Delsarte–Yudin bounds for 82 particles on the sphere S² with the Riesz repulsion 1/r⁵

N = 82 classical particles lie on the unit sphere in ℝ³, and r is the chord between two. The energy E sums 1/r⁵ over all 3321 pairs, and E₀ is its minimum.

Bounds are rounded outwards (lower ones down, upper ones up). Gaps come from the printed bounds, and shares of the gap are rounded so that they add up.

With t = x·y = 1 − r²/2, a pair has f(t) = 1/(2 − 2t)^(5/2). The zonal polynomials of S² are P₁ = t, P₂ = (3t² − 1)/2, P₃ = (5t³ − 3t)/2, P₄ = (35t⁴ − 30t² + 3)/8, P₅ = (63t⁵ − 70t³ + 15t)/8, P₆ = (231t⁶ − 315t⁴ + 105t² − 5)/16, P₇ = (429t⁷ − 693t⁵ + 315t³ − 35t)/16, … By the addition theorem, each structure factor S_k = 1 + (1/41) Σ_pairs P_k(t) is a sum of squares. For h = Σ c_k P_k,
E = 3362 c₀ − 41 h(1) + Σ_pairs (f − h) + 41 Σ_(k≥1) c_k S_k,
so E₀ ≥ 3362 c₀ − 41 h(1) if h ≤ f and c₁, c₂, … ≥ 0.

Where should h touch f? The uniform moments are ⟨t^j⟩ = 0, 1/3, 0, 1/5, 0, 1/7, 0, 1/9, 0, … If S₁ to S_m vanished, a particle's 81 partners would have Σ t^j = 82⟨t^j⟩ − 1 = −1, 79/3, −1, 77/5, −1, 75/7, −1, 73/9, −1, … up to j = m. Rule m, the Gauss or Radau quadrature for these sums, puts w partners at each root t of a polynomial. As f's derivatives are nonnegative, its Hermite interpolant there is an h ≤ f. Each has c_k ≥ 0, and proves E₀ ≥ 41 Σ w f. The last column is the rule's own 1 + Σ w P_(m+1)(t), which no real configuration can make negative. The table skips some m, and its entries are calculated from the unrounded t and w.
m | polynomial | t (w) | f(t) | lower bound | S_(m+1)
1 | 81t + 1 | −0.012 (81) | 0.1714 | 569 | −39
2 | (t + 1)(60t − 19) | −1 (20.24), 0.317 (60.76) | 0.03125, 0.4580 | 1166 | −43
3 | 117t² + 3t − 38 | −0.583 (40.47), 0.557 (40.53) | 0.05608, 1.355 | 2345 | −30
4 | (t + 1)(95t² − 35t − 19) | −1 (8.99), −0.299 (41.46), 0.668 (30.55) | 0.03125, 0.09184, 2.781 | 3650 | −32
6 | (t + 1)(1225t³ − 465t² − 525t + 93) | −1 (5.05), −0.582 (26.56), 0.164 (31.38), 0.798 (18.01) | 0.03125, 0.05619, 0.2763, 9.590 | 7504 | −25
7 | 1155t⁴ + 70t³ − 960t² − 30t + 93 | −0.863 (14.03), −0.350 (26.32), 0.319 (26.34), 0.834 (14.31) | 0.03730, 0.08341, 0.4618, 15.82 | 9889 | −21
11 | 5313t⁶ + 693t⁵ − 6930t⁴ − 630t³ + 2205t² + 105t − 100 | −0.934 (6.85), −0.670 (14.43), −0.257 (18.73), 0.209 (18.76), 0.624 (14.6), 0.898 (7.63) | 0.03398, 0.04908, 0.09975, 0.3177, 2.034, 53.01 | 18157 | −14
15 | degree 8 | −0.964 (3.76), −0.815 (8.3), …, 0.431 (12.93), 0.714 (10.05), 0.912 (5.99) | 0.03270, 0.03981, …, 0.7245, 4.050, 76.45 | 21055 | −0.97
16 | degree 9 | −1 (0.51), −0.947 (4.04), …, 0.433 (12.83), 0.715 (10.01), 0.912 (5.98) | 0.03125, 0.03343, …, 0.7313, 4.069, 76.56 | 21065 | 14
At m = 17, the rule has a root outside (−1, 1). Rule 16 has S₁₈ = 7.9, S₁₉ = −10, S₂₀ = 1.8, S₂₁ = −1.5, S₂₂ = 0.83.

For an explicit h of degree 6, round the nodes to −1, −0.6, −0.6, 0.2, 0.2, 0.8, 0.8 (doubled where h is tangent). Calculated unrounded and shown to 4 decimals, f's divided differences are
order 0: 0.0313, 0.0546, 0.0546, 0.3088, 0.3088, 9.8821, 9.8821
order 1: 0.0584, 0.0853, 0.3178, 0.9651, 15.9555, 123.5265
order 2: 0.0674, 0.2906, 0.8091, 24.9841, 179.2849
order 3: 0.186, 0.6481, 17.2679, 257.1681
order 4: 0.3851, 11.8713, 171.3573
order 5: 6.3812, 113.9186
order 6: 59.743
h = 0.0313 + 0.0584(t + 1) + 0.0674(t + 1)(t + 0.6) + 0.186(t + 1)(t + 0.6)² + 0.3851(t + 1)(t + 0.6)²(t − 0.2) + 6.3812(t + 1)(t + 0.6)²(t − 0.2)² + 59.743(t + 1)(t + 0.6)²(t − 0.2)²(t − 0.8)
= −0.4271 + 4.7144t + 3.3216t² − 39.3761t³ − 31.1437t⁴ + 66.1242t⁵ + 59.743t⁶
= 2.9861 + 9.4277 P₁ + 12.867 P₂ + 13.6381 P₃ + 11.5026 P₄ + 8.3967 P₅ + 4.138 P₆.
Here f − h = (t + 1)(t + 0.6)²(t − 0.2)²(t − 0.8)² f⁽⁷⁾(ξ)/5040 ≥ 0, h(1) = 62.956 and E₀ ≥ 7458.

Rule 16 violates S₁₉ ≥ 0. Linear programs go further, with h ≤ f proved in interval arithmetic.
degree | k > 16 held at S_k ≈ 0 | nearest shells t (w) with w ≥ 0.01, uncertified | lower bound | next S_k ≤ −0.002 (k ≤ 42) | seconds
19 | 19 | 0.438 (12.6), 0.716 (9.94), 0.912 (5.97) | 21080 | S₂₀ = −5.0 | 0.2
20 | 19, 20 | 0.441 (12.36), 0.716 (9.9), 0.912 (5.96) | 21087 | S₂₁ = −7.7 | 0.1
21 | 19, 20, 21 | 0.461 (10.63), 0.719 (9.66), 0.912 (5.94) | 21123 | S₂₂ = −5.2 | 0.2
22 | 19, 20, 21, 22 | 0.484 (8.1), 0.72 (9.51), 0.912 (5.93) | 21135 | S₂₃ = −7.4 | 0.2
42 | 18, 19, 20, 21, 22, 23, 24, 25, 26, 27, 31, 32, 36, 37, 38, 39, 40, 41, 42 | 0.671 (5.52), 0.748 (5.17), 0.913 (5.81) | 21243 | – | 0.5

The best of 1000 numerical descents has, numerically, the point group D2, 21 kinds of site and the Delaunay coordinations 5 (×12), 6 (×70), with t from −1 to 0.926. Its verified energy gives 21243 ≤ E₀ ≤ 21770. Relative to the upper bound, the gap is 97% at degree 1, 95% at 2, 89% at 3, 83% at 4, 66% at 6, 55% at 7, 17% at 11, 3.3% at 15, 3.2% at 16, 3.2% at 19, 3.1% at 20, 3.0% at 21, 2.9% at 22 and 2.4% at 42.

Of the remaining gap of 527, Σ (f − h) supplies 56.6% (all shares are uncertified, and from unrounded values). Here the trial's pairs are assigned to the relaxed optimum's nearest shell in t, for the first 7 of 18:
r | partners, relaxed | partners, trial | share of gap
0.417 | 5.81 | 5.85 | 50.0%
0.709 | 5.17 | 5.22 | 4.2%
0.811 | 5.52 | 5.9 | 0.5%
1.044 | 7.32 | 4.54 | 0.1%
1.092 | 2.56 | 5.12 | under 0.1%
1.173 | 4.13 | 4.63 | under 0.1%
1.334 | 7.03 | 5.17 | under 0.1%
The S_k supply 43.4%, with 18.0% from those that the next table leaves out. Forbidding P_k at degree 42 adds the last column to the relative gap. A 0 means zero within the solvers' tolerance.
k | c_k | relaxed S_k | trial S_k | share of gap | loss
1 | 44.4 | 0 | 0 | 0% | 97%
2 | 67.2 | 0 | 3.9×10⁻⁵ | under 0.1% | 94%
12 | 15.9 | 0 | 0.062 | 7.7% | 12%
14 | 3.89 | 0 | 0.095 | 2.9% | 3.2%
15 | 1.23 | 0 | 0.30 | 2.9% | 0.80%
16 | 0 | 3.7 | 5.6 | 0% | 0
17 | 0 | 11 | 6.3 | 0% | 0
18 | 0.369 | 0 | 0.47 | 1.4% | 0.0052%
19 | 1.02 | 0 | 0.78 | 6.3% | 0.43%
22 | 1.48 | 0 | 0.37 | 4.2% | 0.30%

No slack term can exceed the gap, so a ground state has every r ≥ 0.25 (by interval bounds on the last f − h; the trial's least is 0.384) and S₁ ≤ 527/(41c₁) ≤ 0.29, or |Σx| ≤ 4.9.